Free energy of the spin-½ XYZ model on the square-kagome lattice with two types of bond at T = 16

The infinite square-kagome lattice has sites A to F in each cell (x,y). With a bare letter meaning cell 0, the bonds of type 1 are the translates of A–C, A–D, A–F(0,−1), B–C(1,0), B–E, B–F(0,−1), C–D, C–E(−1,0), D–F and E–F; those of type 2 are the translates of A–B and D–E. Each site has Pauli matrices X, Y, Z, and H is the sum of XᵢXⱼ − 2 YᵢYⱼ + 3 ZᵢZⱼ over bonds of type 1 and 2 XᵢXⱼ − 4 YᵢYⱼ + 6 ZᵢZⱼ over bonds of type 2. Bound f = −T ln tr e^(−H/T) per site.

Bounds are rounded outwards (lower ones down, upper ones up). Gaps and their scale Δ come from the printed numbers, and Δ is rounded up.

Cover the lattice with copies of a tile of N sites. The product of their Gibbs states gives Nf ≤ −T ln tr e^(−H_tile/T) + ⟨cut bonds⟩ (Gibbs–Bogoliubov). For a lower bound, put bonds related by H's symmetries in one class, and divide each coupling in the tile by the share of its class that the tiles keep. H is then the mean of that tiling's symmetric images, and as f is concave in H, Nf is at least the scaled tile's free energy.

The tile 1 = A, 2 = B, 3 = C, 4 = D, 5 = E, 6 = F has the trace e^(1.48) + e^(1.47) + e^(1.30) + e^(1.28) + e^(1.24) + … ≈ 89.204, and the cut bonds average zero, so f ≤ −11.9758. Scaling 1–3, 3–4, 4–6, 5–6 by 2 makes the trace e^(2.03) + e^(1.96) + e^(1.78) + e^(1.63) + e^(1.43) + … ≈ 112.7386, so f ≥ −12.6002.

Now order the sites by y, then x, then letter. Give each a shield, a few earlier sites, and let h be its bonds to earlier sites. By strong subadditivity, f is at least the mean over sites of ⟨h⟩ − T[S(site and shield) − S(shield)]. Each term alone is at least −T ln λmax(R), where R is e^(−h/T) traced over the site.
A has the earlier neighbour F(0,−1), and R = 2.052. Its shield then grows by B(−1,0), E(−1,0), F(1,−1).
B has the earlier neighbours A, F(0,−1), and R has eigenvalues 2.048, 2.187, 2.350, 2.448. Its shield then grows by F(1,−1), B(−1,0).
C has the earlier neighbours A, E(−1,0), B(−1,0), and R has eigenvalues 2.052 (×4), 2.153 (×2), 2.381 (×2). Its shield then grows by B.
D has the earlier neighbours C, A, and R has eigenvalues 2.000, 2.072, 2.151, 2.199. Its shield then grows by B, F(1,−1).
E has the earlier neighbours D, B, and R has eigenvalues 2.048, 2.187, 2.350, 2.448. Its shield then grows by F(1,−1), F(−1,0).
F has the earlier neighbours E, D, and R has eigenvalues 2.000, 2.072, 2.151, 2.199. Its shield then grows by F(−1,0), F(−2,0).
So −(8/3) ln(2.052 × 2.448 × 2.381 × 2.199 × 2.448 × 2.199) gives f ≥ −13.21. The Markov entropy decomposition instead minimizes that mean over density matrices that agree wherever their images under H's symmetries overlap, with shields grown to k sites. Its gap to the best tiling's f ≤ −11.9758 is given relative to Δ = 1.13, the most that the best lower bound lets f lie below −T ln 2.
k | unknown averages | f ≥ | gap/Δ | time
1 | 42 | −12.3094 | 30% | 0.2 s
2 | 45 | −12.2977 | 28% | 0.2 s
3 | 144 | −12.2224 | 22% | 0.3 s
4 | 624 | −12.2148 | 21% | 1 s

These are some uncertified averages in the density matrices that attain those bounds.
average | k = 1 | k = 2 | k = 4
⟨XX⟩ on A, C | −0.031 | −0.032 | −0.035
⟨YY⟩ on A, C | 0.166 | 0.149 | 0.124
⟨ZZ⟩ on A, C | −0.147 | −0.148 | −0.141
⟨XX⟩ on A, D | −0.030 | −0.029 | −0.034
⟨YY⟩ on A, D | 0.172 | 0.162 | 0.127
⟨ZZ⟩ on A, D | −0.205 | −0.209 | −0.155
⟨XX⟩ on A, F(0,−1) | −0.033 | −0.033 | −0.033
⟨YY⟩ on A, F(0,−1) | 0.136 | 0.138 | 0.135
⟨ZZ⟩ on A, F(0,−1) | −0.113 | −0.111 | −0.112

For comparison, the high-temperature series −T ln 2 − 21T⁻¹ + 46T⁻² + (1039/6)T⁻³ is no bound. It is set beside the bounds on f here.
T | k = 3 ≥ | tiles ≤ | series
64 | −44.680 | −44.608 | −44.678
32 | −22.793 | −22.657 | −22.787
16 | −12.223 | −11.975 | −12.181
8 | −7.461 | −7.057 | −7.113
4 | −5.632 | −5.029 | −2.442